Using the spin of an open shell in a 2-RDM bound: 7 electrons in 6 orbitals of the radical cation of formamidine

CH₄N₂⁺, the radical cation of formamidine (SMILES NC=N, with its heavy atoms numbered from the left). Bond lengths in Å: N1–C 1.31; C–N3 1.25. We keep 7 electrons in 6 localized ROHF/cc-pVDZ orbitals of the doublet, and freeze the other 16. Filled in the mean field: 1 = σ(C–N3), 2 = π(C–N3), 3 = π(N1–C). Half filled: 4 = p(N3). Empty: 5 = π*(N1–C–N3), 6 = σ*(C–N3).

H = Σ h_pq E_pq + ½ Σ (pq|rs)(E_pq E_rs − δ_qr E_ps), where E_pq = a_p†a_q + b_p†b_q, and a and b annihilate up and down electrons. Our bounds are for this finite model, defined by these rounded integrals, with h_pq = h_qp, (pq|rs) = (qp|rs) = (rs|pq) and all others zero. Repulsion integrals under 12 were replaced by their mean field. All energies are in millihartree.
h11 = −4535, h22 = −3558, h33 = −2707, h44 = −3490, h55 = −2886, h66 = −2972, h13 = −13, h14 = −8, h15 = −9, h16 = 247, h23 = −95, h24 = −12, h25 = −172, h26 = −15, h34 = 6, h35 = 230, h46 = 13, h56 = −19
(11|11) = 841, (11|22) = 605, (11|33) = 311, (11|44) = 584, (11|55) = 508, (11|66) = 742, (22|22) = 596, (22|33) = 265, (22|44) = 554, (22|55) = 436, (22|66) = 565, (33|33) = 583, (33|44) = 246, (33|55) = 414, (33|66) = 333, (44|44) = 671, (44|55) = 393, (44|66) = 548, (55|55) = 519, (55|66) = 527, (66|66) = 722
(12|12) = 81, (14|14) = 61, (15|15) = 23, (16|16) = 155, (24|24) = 31, (25|25) = 96, (26|26) = 34, (35|35) = 88, (45|45) = 12, (46|46) = 35, (56|56) = 40
(11|14) = −29, (11|16) = −66, (11|23) = 14, (11|25) = 38, (11|35) = −83, (11|46) = −12, (22|15) = 13, (22|16) = −89, (22|25) = 96, (22|35) = −66, (22|46) = 13, (33|16) = 44, (33|25) = −61, (33|35) = 95, (33|46) = −16, (44|14) = 37, (44|16) = −121, (44|23) = −12, (44|24) = 12, (44|25) = 109, (44|26) = 15, (44|35) = −51, (44|45) = −18, (44|46) = 14, (55|14) = −20, (55|16) = 40, (55|23) = 22, (55|25) = −41, (55|26) = −12, (55|35) = −47, (55|46) = −18, (66|12) = −18, (66|14) = −32, (66|16) = −33, (66|23) = 18, (66|25) = 18, (66|35) = −84
(12|25) = 18, (12|26) = −18, (12|36) = 12, (12|56) = −43, (14|16) = −18, (14|25) = 17, (14|46) = −25, (15|26) = −21, (15|56) = 13, (16|23) = 23, (16|25) = −91, (16|26) = −17, (16|46) = −27, (23|25) = −23, (23|35) = −20, (24|45) = 14, (25|26) = 13, (25|46) = 21, (36|56) = −13

How cheaply can we narrow the window on the energy E of the lowest doublet, and how much comes from its spin alone? The variational 2-RDM (two-electron reduced density matrix) lower bound, or bootstrap, is a semidefinite program. Its unknowns are the one- and two-body moments (expectation values), and it minimizes ⟨H⟩ under conditions that the true state meets. The moments that it finds, the minimizer, need not be those of any state. They can be taken real, and averaged over spin rotations. For an open shell, averaging over rotations makes the program smaller but the bound weaker. We start with the sum rules ⟨N⟩ = 7, ⟨E_pq N⟩ = 7⟨E_pq⟩ and ⟨S²⟩ = ¾, and with ⟨O†O⟩ ≥ 0 for every O that removes two electrons (the P condition), adds two (Q) or moves one (G). Our plan from the start is to take the state with Sz = S in place of the average over rotations. In the first step we compare that with some cheap conditions, and then we set a target for the gap. At each later step we try further conditions, going on to larger ones, up to a limit, if none gains much. We shortlist them by their results, and from that list keep the cheapest that meets the target, or else the cheapest that gains at least three quarters as much as the best.

For orbital 1, say, α1 = a1†a1, β1 = b1†b1, α1′ = 1 − α1, n1 = E11, m1 = 2 − n1, q1 = n1 − 1, S1 is its spin, and z1 and s1 project on zero and single occupation. A configuration lists the number of electrons in each orbital. The upper bound comes from a truncated configuration-interaction (CI) trial state, here CISD (up to two electrons moved from 222100), at −15871.09. Its main configurations, with their weights rounded down, are 222100 97.0%, 202120 0.69%, 220120 0.61%, 112111 0.51%, 212110 0.50%, 022102 0.23%. We build several such states with the help of full CI, which is affordable here, and pick one with a small error. Full CI also guides the search, by showing how much is left to gain. Numbers are computed in floating point unless they are called proved. Proved bounds are rounded outwards. Unproved energies and gains can be off by 1 in their last digit, as we round them so that they add up. Working uses the printed numbers, an expectation value given without working uses the unrounded moments, and a 0 may be a small number rounded.

Step 1. P, Q and G give −15880.88, which leaves a gap of 9.79. We show a few of the moments, rounded, in units of 10⁻⁴. We mostly pick ones that differ a lot from the trial state's, or that a test below depends on.
moment | meaning | trial state | minimizer
q4 | excess electrons in p(N3) | 8 | 361
s4 | p(N3) singly occupied | 9982 | 9634
m3n5 | holes in π(N1–C) times electrons in π*(N1–C–N3) | 256 | 525
S1·S3 | spin correlation of σ(C–N3) and π(N1–C) | 0 | 10
S1·S5 | spin correlation of σ(C–N3) and π*(N1–C–N3) | 11 | 24
S2·S3 | spin correlation of π(C–N3) and π(N1–C) | −2 | 10
E52 | an electron from π(C–N3) to π*(N1–C–N3) | −627 | −646
Against the trial state, the minimizer changes the terms of H that move no electrons by +16.6. Among the others, it saves most on moving an electron from π(C–N3) to π*(N1–C–N3) (−4.2), then a pair from π(N1–C) to π*(N1–C–N3) (−4.1), then two electrons from σ(C–N3) and π(C–N3) to π*(N1–C–N3) and σ*(C–N3) (−3.3).

In this step we search separately for inequalities that involve the total spin, and reserve up to two numbered tests for them, even if other kinds of test promise more. To find the other numbered tests, we scan thousands of simple inequalities and equations at the minimizer, and pick a few that it breaks, favouring short ones with a large estimated gain.

(1) While π(N1–C) holds one electron, the other orbitals have spin 0 or 1, to make ½ in all. Then S3·S = ½(S² + S3² − (S − S3)²) is ¾ or −¼. So S3·S ≤ ¾ s3.
⟨S3·S⟩ = ⟨¾ s3 + S1·S3 + S2·S3 + S3·S4 + S3·S5 + S3·S6⟩ = ¾(99) + 10 + 10 + 7 + (−6) + (−3) ≈ 92
⟨¾ s3 − S3·S⟩ = ¾(99) − 92 = −17.75, which is impossible. The trial state gives 4.1. Mixing in 17.75/21.85 ≈ 81% of the trial state would repair it, so alone it can close at most that much of the gap.

(2) The spin of π*(N1–C–N3) can couple to σ(C–N3) only while that holds one electron, and S1·S5 is −¾ in a singlet and ¼ in a triplet. So S1·S5 ≤ ¼ s1.
⟨¼ s1 − S1·S5⟩ = ¼(62) − 24 = −8.5, which is impossible. The trial state gives 4.7. So alone it can close at most 8.5/13.2 ≈ 64% of the gap.

(3) X = α2′ + β3′ − α5 takes integer values, so X(X − 1) ≥ 0.
⟨½X(X − 1)⟩ = ⟨α5 + α2′β3′ − α2′α5 − β3′α5⟩ = 246 + 53 − 185 − 129 = −15, which is impossible. The trial state gives 14.1. So alone it can close at most 15/29.1 ≈ 52% of the gap.

Erdahl's T1 condition is ⟨O†O + OO†⟩ ≥ 0 for any sum O of products of three annihilators. The three-body terms cancel. T2 is like T1, but for products of a creator followed by two annihilators. Braces limit O to some orbitals. Three sets in braces give the orbitals for each of O's three factors. We can ask that a few orbitals have a positive reduced density matrix, with only the electron numbers and spins that the other orbitals can complete. Its higher moments are new unknowns, shared with any other condition on those orbitals.
A condition's cost is its number of Lagrange multipliers: one for an equation or inequality, and r(r + 1)/2 for each spin block with r rows, which makes 2034 for P, Q and G. Its least eigenvalue is that of its matrix at the current minimizer, in the moments' units, with a row for each distinct product of operators. Its gain is the rise in the bound when we add it and solve again. A density matrix has a row for each allowed state. Higher moments are chosen to make the least eigenvalue as large as possible, even where kept conditions share them.
Instead of averaging over rotations, we can take the member |ψ⟩ of the multiplet with Sz = S. Its up and down moments are then separate unknowns, the sum rules say that N↑ − 4, N↓ − 3 and S₊ = Σ a_p†b_p annihilate it, and each block has one change in Sz instead of one spin.
To search for good orbitals for a type of condition, we estimate the gains of many choices, solve with up to three of the most promising, and list the best. Other candidates may just take the orbitals of a numbered test. In all we solve with 17 conditions, and list 11.
condition | cost | least eigenvalue | gain
(1) alone | 1 | – | 0.05
(2) alone | 1 | – | 0.08
(3) alone | 1 | – | 0.13
(1) for every choice of orbitals | 6 | – | 0.14
density matrix of {1,5} | 15 | −4.7 | 0.09
T2 on {2,5} | 39 | −12 | 0.05
(3) for every choice of orbitals | 60 | – | 0.13
T2 on {1,2,3,4,5,6}†{1}{4,5,6} | 837 | −20 | 1.15
density matrix of {2,3,4,5} | 846 | −1.9 | 3.48
T1 on {2,5}{1,3,5}{1,2,3,4,6} | 925 | −51 | 2.38
P, Q and G for Sz = S | 5772 | – | 4.99
Taking Sz = S gains most in this table, but we put a low cap on the others' cost. Adding all of T1 instead would gain 5.35 at a cost of 2695. As planned, we take Sz = S from now on, and the gap falls to 4.80. We set a target of 1.5.

Step 2.
moment | meaning | trial state | minimizer
q4 | excess electrons in p(N3) | 8 | 180
m3n5 | holes in π(N1–C) times electrons in π*(N1–C–N3) | 256 | 449
α3 − β3 | spin density of π(N1–C) | 7 | 88
α4 − β4 | spin density of p(N3) | 9937 | 9754
E61² | a pair from σ(C–N3) to σ*(C–N3) | −948 | −1097

The negative eigenvalues of the whole T1 matrix, over spin orbitals, add up to −775 in those units, with most weight on products of the orbitals 356 (8%), 235 (8%), 156 (7%) and 355 (7%). Those of T2 add up to −3453, led by 2†35 (5%), 5†24 (4%), 5†25 (3%) and 2†16 (3%).

(4) In a doublet, the spins of π(N1–C) and p(N3) are correlated equally along every axis, since 3 S3z S4z − S3·S4 has spin 2, which can't couple ½ to ½.
⟨3 S3z S4z − S3·S4⟩ = ⟨−½ α3′α4 + ½ β3′α4 + ½ α3′β4 + a3†b4†b3a4 − ½ β3′β4⟩ = −½(86) + ½(163) + ½(27) + 1 − ½(136) = −15, which is impossible.

(5) X = β2′ + α3′ − β5 takes integer values, so X(X − 1) ≥ 0.
⟨½X(X − 1)⟩ = ⟨β5 + β2′α3′ − β2′β5 − α3′β5⟩ = 213 + 17 − 169 − 81 = −20, which is impossible. The trial state gives 4.3. So alone it can close at most 20/24.3 ≈ 82% of the gap.

T2′ extends T2 by letting each of its two squares add its own single annihilators, on any of the same orbitals, to O. Spin-resolved P, Q and G count only the part of O|ψ⟩ whose spin equals its Sz = M ≥ 0. With O′ = [S₊, O] and O″ = [S₊, O′], its squared norm is ⟨O†O⟩ − ⟨O′†O′⟩/(2M + 2) + ⟨O″†O″⟩/(2(2M + 2)(2M + 3)). The quadrupole sum rules say that all two-body operators of spin 2 have zero expectation in a doublet.
We solve with 15 conditions, and list 11.
condition | cost | least eigenvalue | gain
(5) alone | 1 | – | 0.08
T2 on {3}†{3}{1,4,5} | 102 | −19 | 0.09
quadrupole sum rules | 120 | – | 0.60
T2′ on {3,4} | 216 | −15 | 0.05
density matrix of {2,3,5} | 218 | – | 0.89
T1 on {2,3}{2,3,5}{2,4,5} | 440 | −55 | 0.81
T1 on {2,3,4,5} | 620 | −55 | 0.85
density matrices of {1,2,6}, {1,4,6} and {2,3,5} | 654 | – | 1.74
spin-resolved Q | 786 | −11 | 0.18
spin-resolved P | 786 | −7.1 | 0.06
spin-resolved G | 3294 | −16 | 0.71
We keep the density matrices of {1,2,6}, {1,4,6} and {2,3,5}, and the gap falls to 3.06.

Step 3.
moment | meaning | trial state | minimizer
q4 | excess electrons in p(N3) | 8 | 129
z1 | σ(C–N3) empty | 24 | 34
α3 − β3 | spin density of π(N1–C) | 7 | 72
α4 − β4 | spin density of p(N3) | 9937 | 9811
E61² | a pair from σ(C–N3) to σ*(C–N3) | −948 | −1061

The negative eigenvalues of T1 add up to −518, led by 156 (13%), 356 (10%), 126 (7%) and 234 (5%). Those of T2 add up to −2262, led by 2†35 (4%), 5†24 (3%), 2†15 (3%) and 5†25 (3%).

(6) This tests the amplitude for moving two electrons from σ(C–N3) and π*(N1–C–N3) to π(C–N3) and σ*(C–N3) with the T2′ operators u = a1†b1a5, v = a1†a2b6, w = a1†b2a6 and x = β1′b5, writing (u,v) for ⟨u†v + vu†⟩.
(u,u) = ⟨α1′β1α5 + α1β1′α5′⟩ = ⟨β1′ − α1′β1′ + α1′α5 − β1′α5⟩ = 70 − 34 + 17 − 43 = 10
(v,v) = ⟨α1′α2β6 + α1α2′β6′⟩ = ⟨α2′ − α1′α2′ + α1′β6 − α2′β6⟩ = 130 − 11 + 33 − 25 = 127
(w,w) = ⟨α1′β2α6 + α1β2′α6′⟩ = ⟨β2′ − α1′β2′ + α1′α6 − β2′α6⟩ = 224 − 25 + 58 − 35 = 222
(x,x) = ⟨β1′β5 + β1′β5′⟩ = ⟨β1′⟩ = 70
(u,v) = ⟨−a2†b6†b1a5⟩ = 41
(u,w) = ⟨a6†b2†b1a5⟩ = 36
(u,x) = ⟨−a1†b5†b1a5⟩ = 14
(v,w) = ⟨−a2†b6†b2a6⟩ = 10
(v,x) = 0
(w,x) = 0
For O = 6u − 2v − w − x, (O,O) = 36(10) + 4(127) + 222 + 70 − 24(41) − 12(36) − 12(14) + 4(10) + 4(0) + 2(0) = −384, which is impossible. The trial state gives 299. So alone it can close at most 384/683 ≈ 56% of the gap.

We solve with 27 conditions, and list 12. From a long list like this one we also drop some at random, but never the best of all.
condition | cost | least eigenvalue | gain
(6) alone | 1 | – | 0.08
quadrupole sum rules | 120 | – | 0.27
density matrix of {2,3,5} | 218 | – | 0.00
density matrices of {1,2,5} and {1,5,6} | 436 | – | 0.33
T2′ on {1}†{1,2}{5,6} | 440 | −12 | 0.11
spin-resolved Q | 786 | −7.8 | 0.09
spin-resolved P | 786 | −9.4 | 0.01
density matrices of {1,2,5}, {1,3,5}, {1,4,5} and {1,5,6} | 872 | – | 0.36
T2 on {1,4,6}†{2,3}{3,5} | 1020 | −13 | 0.25
T1 on {1,2,3,5,6} | 2660 | −22 | 0.65
spin-resolved G | 3294 | −15 | 0.28
T2 on {1,2,4,5,6}†{2,3,5}{2,3,5} | 3900 | −14 | 0.34
The last addition has cut the gain of the density matrix of {2,3,5} from 0.89 to 0.00. We keep T1 on {1,2,3,5,6}, and the gap falls to 2.41.

Step 4.
moment | meaning | trial state | minimizer
q4 | excess electrons in p(N3) | 8 | 109
s4 | p(N3) singly occupied | 9982 | 9881
α3 − β3 | spin density of π(N1–C) | 7 | 64
α4 − β4 | spin density of p(N3) | 9937 | 9829
E52 | an electron from π(C–N3) to π*(N1–C–N3) | −627 | −597
Against the trial state, the minimizer changes the terms of H that move no electrons by +6.33. Among the others, it saves most on moving an electron from π(C–N3) to π*(N1–C–N3) (−1.18), then a pair from π(C–N3) to π*(N1–C–N3) (−1.17), then a pair from σ(C–N3) to σ*(C–N3) (−1.11).

The negative eigenvalues of T1 add up to −288, led by 356 (11%), 156 (8%), 126 (7%) and 245 (7%). Those of T2 add up to −1270, led by 2†35 (5%), 5†25 (4%), 5†26 (4%) and 5†24 (3%).

(7) In a doublet, the spins of π(C–N3) and π*(N1–C–N3) are correlated equally along every axis, since 3 S2z S5z − S2·S5 has spin 2, which can't couple ½ to ½.
⟨3 S2z S5z − S2·S5⟩ = ⟨−½ α2′α5 + ½ β2′α5 + ½ α2′β5 + a2†b5†b2a5 − ½ β2′β5⟩ = −½(122) + ½(111) + ½(88) + 32 − ½(150) = −4.5, which is impossible.

We solve with 12 conditions, and list 10.
condition | cost | least eigenvalue | gain
quadrupole sum rules | 120 | – | 0.19
spin-resolved Q | 786 | −3.7 | 0.04
spin-resolved P | 786 | −8.0 | 0.01
density matrices of {1,2,5}, {1,3,5}, {1,4,5} and {1,5,6} | 872 | – | 0.09
density matrices of {1,3,4}, {2,3,4}, {2,4,5} and {3,4,5} | 872 | – | 0.11
T2 on {1,3,4} | 1422 | −4.8 | 0.01
T1 on {1,2,4,5,6} | 2660 | −11 | 0.30
spin-resolved G | 3294 | −10 | 0.16
all of T1 | 8610 | −24 | 0.77
T2 on {1,2,3,4,5,6}†{3,5}{2,3,4,5} | 11436 | −16 | 0.35
We keep all of T1, and the gap falls to 1.64.

Step 5.
moment | meaning | trial state | minimizer
q4 | excess electrons in p(N3) | 8 | 61
s4 | p(N3) singly occupied | 9982 | 9928
α3 − β3 | spin density of π(N1–C) | 7 | 34
α4 − β4 | spin density of p(N3) | 9937 | 9879
E52² | a pair from π(C–N3) to π*(N1–C–N3) | −1639 | −1754

The negative eigenvalues of T2 add up to −267, led by 5†26 (6%), 2†15 (6%), 5†25 (4%) and 5†16 (4%).

(8) In a doublet, the spins of π(C–N3) and p(N3) are correlated equally along every axis, since S2·S4 − 3 S2z S4z has spin 2, which can't couple ½ to ½.
⟨S2·S4 − 3 S2z S4z⟩ = ⟨½ α2′α4 − ½ β2′α4 − ½ α2′β4 − a2†b4†b2a4 + ½ β2′β4⟩ = ½(118) − ½(173) − ½(17) − (−6) + ½(53) = −3.5, which is impossible.

We solve with 14 conditions, and list 12.
condition | cost | least eigenvalue | gain
quadrupole sum rules | 120 | – | 0.05
spin-resolved P | 786 | −0.10 | 0.00
spin-resolved Q | 786 | −0.80 | 0.01
T2 on {1,4,6}†{3,5}{2,3,5} | 1212 | −3.4 | 0.04
spin-resolved G | 3294 | −2.2 | 0.04
T2 on {1,2,5,6} | 8432 | −2.3 | 0.03
T2′ on {1,2,5,6} | 9912 | −3.6 | 0.07
T2 on {1,2,3,4,5,6}†{3,5}{2,3,4,5} | 11436 | −3.7 | 0.06
T2 on {1,2,3,5,6}†{1,2,3,5}{2,3,5,6} | 29940 | −4.7 | 0.12
T2′ on {1,2,4,5,6} | 36960 | −8.1 | 0.41
T2 on {1,2,3,5,6}†{1,2,3,5,6}{1,2,3,4,5,6} | 68450 | −8.0 | 0.41
T2′ on {1,2,3,5,6}†{1,2,3,5,6}{1,2,3,4,5,6} | 74606 | −9.6 | 0.52
We keep T2′ on {1,2,4,5,6}, and the gap falls to 1.23.

That meets the target. All three spin-resolved conditions and the quadrupole sum rules, in place of our additions, would leave 3.52. Leaving out each addition in turn would lose 0.01, 0.00, 0.10 and 0.41. So all of T1, the costliest that the target can spare, could now be dropped, which would save 8610 and leave a gap of 1.33. For comparison, P, Q and G for Sz = S would leave 1.81 with all of T1 at a cost of 8610, or 0.98 with all of T2′ at a cost of 109632.

For the conditions that we kept, the Lagrange multipliers write H as a constant plus terms with nonnegative expectation values (a sum-of-squares certificate, too long to print). Rounding them and the trial state, checking in exact arithmetic and rounding the result outwards proves −15872.33 ≤ E ≤ −15871.09.
Evaluating the certificate in the trial state shows where the remaining gap is, rounded so as to add up: 0.05 in Q, 0.44 in G, 0.02 in the density matrices of {1,2,6}, {1,4,6} and {2,3,5}, 0.18 in all of T1 and 0.54 in T2′ on {1,2,4,5,6}. The other conditions have under 0.01 each. Full CI gives −15872.04, so 0.95 of the gap is the trial state's own error.